Temple and Schur bounds for Fe₃ as a sulfide-bridged linear trimer

All 3 sites are Fe³⁺ (s = 5/2). H = Σ J Sᵢ·Sⱼ over 3 bonds (model values, cm⁻¹):
J = 450 on 1–2
J = 350 on 2–3
J = 170 on 1–3
Bound E(S), the lowest energy of total spin S, and find the ground state's spin.

Bounds are rounded outwards (lower ones down, upper ones up), and the squared elements w and the terms of Schur's sum are rounded up. Errors and differences come from the printed numbers.

With S(…) summing spins, H is H₀ = 170 S₁·S₃ + 350 S(1,3)·S₂ plus V = 100 S₁·S₂. If S(1,3) has spin a, H₀ has Kambe's levels ε = −90 a(a+1) + 175 S(S+1) − 3018.75. Also 100 S₁·S₂ ≥ −100×(5/2)×(5/2 + 1) = −875.

By Weyl, a sector's nth level is at least its nth ε − 875; ρ is this bound for n = 2. Its first Kambe state has ⟨H⟩ = η ≥ E, where each bond of V adds J × projection factors × the dot product of the groups it joins. V's squared elements w to other states follow from 6j symbols, and only nonzero ones are listed. Temple gives E ≥ η − Σw/(ρ − η) if η < ρ. The Schur complement gives E ≥ L if L < ρ and Σ w/(ε − 875 − L) ≤ η − L.

S = 5/2, 6 multiplets: a = 5 at ε = −4187.5, 4 at −3287.5, 3 at −2567.5, 2 at −2027.5, …
  η = −4187.5 + 100×(1/2)×(−15) = −4937.5, and ρ = −4162.5.
  To a = 4 at −3287.5: w = 100²×275/144 < 19098
  Temple: E ≥ −4937.5 − 19098/775 ≥ −4962.2.
  Schur: L = −4961.5 works, as 19098/799 ≤ 23.91 ≤ 24.

S = 3/2, 4 multiplets: a = 4 at ε = −4162.5, 3 at −3442.5, 2 at −2902.5, 1 at −2542.5.
  η = −4162.5 + 100×(1/2)×(−25/2) = −4787.5, and ρ = −4317.5.
  To a = 3 at −3442.5: w = 100²×75/28 < 26786
  Temple: E ≥ −4787.5 − 26786/470 ≥ −4844.5.
  Schur: L = −4838.9 works, as 26786/521.4 ≤ 51.38 ≤ 51.4.

S = 1/2, 2 multiplets: a = 3 at ε = −3967.5, 2 at −3427.5.
  η = −3967.5 + 100×(1/2)×(−10) = −4467.5, and ρ = −4302.5.
  To a = 2 at −3427.5: w = 100²×27/16 = 16875
  Temple: E ≥ −4467.5 − 16875/165 ≥ −4569.8.
  Schur: L = −4538.9 works, as 16875/236.4 ≤ 71.39 ≤ 71.4.

Diagonalization certifies −4954.3147 ≤ E(5/2) ≤ −4954.3146. Errors from that upper end, relative to η − E ≈ −4937.5 + 4954.3146 = 16.8146, with Schur and Ritz keeping the lowest Kambe states exactly:
  Weyl: ≥ −5062.5 (643%)
  Temple: ≥ −4962.2 (47%)
  1 state: ≥ −4961.5 (43%), ≤ −4937.5 (100%)
  2 states: ≥ −4954.48 (0.98%), ≤ −4953.87 (2.6%)
  3 states: ≥ −4954.3178 (0.019%), ≤ −4954.3053 (0.055%)
Second-order perturbation theory, −4937.5 − 19098/900 ≈ −4958.7, is too low by 26% of η − E.

For other spins Weyl gives E(7/2) ≥ −3837.5 from a = 5, E(9/2) ≥ −2262.5 from a = 5, E(11/2) ≥ −337.5 from a = 5, and no less for the rest. So S = 5/2 is lowest, by between −4838.9 + 4954.3146 = 115.4146 and −4787.5 + 4954.3147 = 166.8147 cm⁻¹.